Strictly correlated electrons in Zn⁸⁺ 1s² (2s,2p)⁸ (3s,3p)⁸ 3d⁴

In the continuum and atomic units, Zn⁸⁺ is given a spherical model density ρ by Slater's rules, with ζ rounded to two decimals. Each shell's radial distribution is ∝ r²ⁿ exp(−2ζr): 1s² has n = 1, ζ = 30 − 0.3 = 29.7; (2s,2p)⁸ has n = 2, ζ = (30 − 7·0.35 − 2·0.85)/2 → 12.93; (3s,3p)⁸ has n = 3, ζ = (30 − 7·0.35 − 8·0.85 − 2)/3 → 6.25; 3d⁴ has n = 3, ζ = (30 − 3·0.35 − 18)/3 → 3.65. Pairs at distance d repel with w = 1/d. V is the least mean repulsion of any plan, a joint distribution of the 22 positions with density ρ.

Bounds on V and on integrals are rounded outwards (lower ones down, upper ones up), and percentages come from the printed numbers unless stated otherwise. The tangent's constant term is rounded down.

Per electron, the shells have
shell | ⟨1/r⟩ | ⟨r⟩ | ⟨r²⟩ | mean 1/d with itself and later shells
1s | 29.7 | 0.0505 | 0.00340 | 18.56, 6.334, 2.083, 1.217
2sp | 6.46 | 0.193 | 0.0449 | 4.697, 2.051, 1.214
3sp | 2.08 | 0.560 | 0.358 | 1.613, 1.132
3d | 1.22 | 0.959 | 1.05 | 0.9422
The Hartree energy is U = ½∬ρρ/d ≈ 2·18.56 + 16·6.334 + 16·2.083 + 8·1.217 + 32·4.697 + 64·2.051 + 32·1.214 + 32·1.613 + 32·1.132 + 8·0.9422 ≈ 597.3. The unrounded terms give 597.336, which is used below.

A first bound uses only ∫r²ρ ≈ 2·0.00340 + 8·0.0449 + 8·0.358 + 4·1.05 = 7.43. As Σ_{i<j} d² = 22Σ|r_i|² − |Σr_i|², the mean d² of the 231 pairs is at most (2/21)·7.43 ≈ 0.708, and since w is falling and convex in d², V is at least 231 times w at that d²: V ≥ 274.

For a closed-form bound, project each position stereographically to a unit vector X in four dimensions, with r = 0.21 on the equator. Then 1/d = cc′/|X − X′| for c² = 0.42/(0.0441 + r²). By its tangent in |X − X′|² near 1.45², 1/|X − X′| is at least 0.7064 + 0.328 X·X′. The pair sums are squares of Σc and ΣcX less self-terms, and a mean square is at least the squared mean. With ∫ρc ≥ 36.90, ∫ρc² ≤ 76.66 and |∫ρcX| ≥ 0.99, this gives V ≥ ½[0.7064(36.90² − 76.66) + 0.328(0.99² − 76.66)] ≥ 441.

Upper bounds. The mean number N(r) within r is 1, 2, … at r = 0.0434, 0.0743, 0.105, 0.131, 0.155, 0.179, 0.205, 0.233, 0.267, 0.309, 0.357, 0.409, 0.461, 0.513, 0.567, 0.624, 0.688, 0.763, 0.856, 0.984, 1.19. Cut ρ into 2200 thin shells of equal weight, deal them into 100 equally likely configurations, optimize each one's angles and rotate it at random. Placing electrons at N(r) = t, 1 + t, 2 + t, … for 0 < t < 1 gives V ≤ 488.17, the zigzag t, 2 − t, 2 + t, 4 − t, 4 + t, … gives 486.84, and annealing the deal gives 486.67 (20 s).

Lower bounds. Suppose w ≥ g = u(r) + u(r′) + Σ_{l≤L} K_l(r, r′) P_l(cos θ) at all radii and mutual angles θ, where each kernel K_l is positive semidefinite. Summed over all pairs and self-pairs, its term is a sum of squared multipole moments, which average at least those of ρ (zero for l > 0). So V ≥ 21∫ρu + ½∬ρρK₀ − ½Σ∫ρK_l(r, r). A semidefinite program finds g in 22 radial splines, and interval arithmetic checks it everywhere, lowering it slightly where needed. Gaps to the best plan are relative to U − V ≈ 111:
L | unknowns | V ≥ | gap | time | g at r = r′ = 0.36
0 | 253 | 380.94 | 95% | 9 s | 1.39
1 | 506 | 468.67 | 16% | 19 s | 1.95 + 0.82 cos θ
2 | 759 | 482.06 | 4.2% | 24 s | 2.13 + 1.08 cos θ + 0.34 P₂
3 | 1012 | 485.94 | 0.66% | 29 s | 2.22 + 1.25 cos θ + 0.54 P₂ + 0.15 P₃
4 | 1265 | 486.24 | 0.39% | 44 s | 2.26 + 1.32 cos θ + 0.63 P₂ + 0.22 P₃ + 0.04 P₄
6 | 1771 | no gain | 0.39% | 73 s | 2.26 + 1.32 cos θ + 0.63 P₂ + 0.22 P₃ + 0.05 P₄
Terms of g under 0.005 in size are left out.

So 486.24 ≤ V ≤ 486.67, and rounding outwards, −111.10 ≤ V − U ≤ −110.66. What follows is uncertified. In the best plan, multipole fluctuations account for 2% of the unrounded gap (l = 0), 4% (l = 1), 8% (l = 2), 6% (l = 3) and 6% (l = 4). The rest is any other l, w − g on the plan's pairs, and discretization. The point-charge-plus-continuum model of V − U, −1.451∫ρ^(4/3) + 0.005317∫|∇ρ|²/ρ^(4/3) ≈ −115.89 + 5.26 = −110.63, misses that bracket by at most 0.1% of U − V.

The bound's derivative approximates the Kantorovich potential v = δV/δρ; a trap −v would balance the repulsion. The last three columns are averages over the best plan, for an electron at r and for the count within r:
r | N(r) | ρ | v − v(1.6) | r² × outward force | distance to nearest neighbour | count's variance
0.019 | 0.21 | 5463 | 81.2 | 0.05 | 0.090 | 0.2
0.032 | 0.61 | 2630 | 79.0 | 0.20 | 0.083 | 0.2
0.1 | 2.84 | 276 | 63.5 | 2.14 | 0.11 | 0.3
0.16 | 5.21 | 130 | 52.3 | 4.12 | 0.15 | 0.5
0.22 | 7.55 | 57 | 43.8 | 6.08 | 0.19 | 0.4
0.3 | 9.80 | 20 | 35.2 | 8.22 | 0.25 | 0.6
0.42 | 12.22 | 8.6 | 26.3 | 10.83 | 0.33 | 1.1
0.54 | 14.50 | 5.1 | 20.0 | 13.00 | 0.41 | 0.8
0.67 | 16.73 | 2.7 | 15.0 | 14.81 | 0.51 | 0.9
0.87 | 19.13 | 0.95 | 9.61 | 16.75 | 0.69 | 0.8
1.3 | 21.31 | 0.12 | 2.80 | 19.01 | 0.99 | 0.3
1.6 | 21.78 | 0.028 | 0 | 19.77 | 1.2 | 0.2

How closely the rounded series for g follow w at r = r′ = 0.36 (rounded and not yet lowered, they can slightly exceed it):
θ | w | L = 1 | L = 2 | L = 4 | L = 6
15° | 10.64 | 2.74 | 3.48 | 4.31 | 4.31
30° | 5.37 | 2.66 | 3.28 | 3.87 | 3.87
45° | 3.63 | 2.53 | 2.98 | 3.30 | 3.29
60° | 2.78 | 2.36 | 2.63 | 2.73 | 2.73
75° | 2.28 | 2.16 | 2.27 | 2.28 | 2.28
90° | 1.96 | 1.95 | 1.96 | 1.96 | 1.96
105° | 1.75 | 1.74 | 1.71 | 1.75 | 1.75
120° | 1.60 | 1.54 | 1.55 | 1.61 | 1.60
150° | 1.44 | 1.24 | 1.41 | 1.44 | 1.44
180° | 1.39 | 1.13 | 1.39 | 1.39 | 1.40

Each program's dual is a relaxed pair distribution. In any plan 22 + 2⟨Σ_{i<j} P_l(cos θ)⟩ is a mean square, but these distributions need to keep it nonnegative only for l ≤ L:
l | L = 1 | L = 2 | L = 4 | L = 6 | plan
1 | 0.3 | 0.1 | 0.3 | 0.3 | 0.4
2 | −199 | 2.7 | 0.8 | 0.8 | 1.3
3 | 50 | −178 | 4 | 4 | 3
4 | 178 | 169 | 16 | 16 | 16
5 | −12 | −2.0 | 10 | 10 | 16
6 | −93 | 131 | 63 | 69 | 40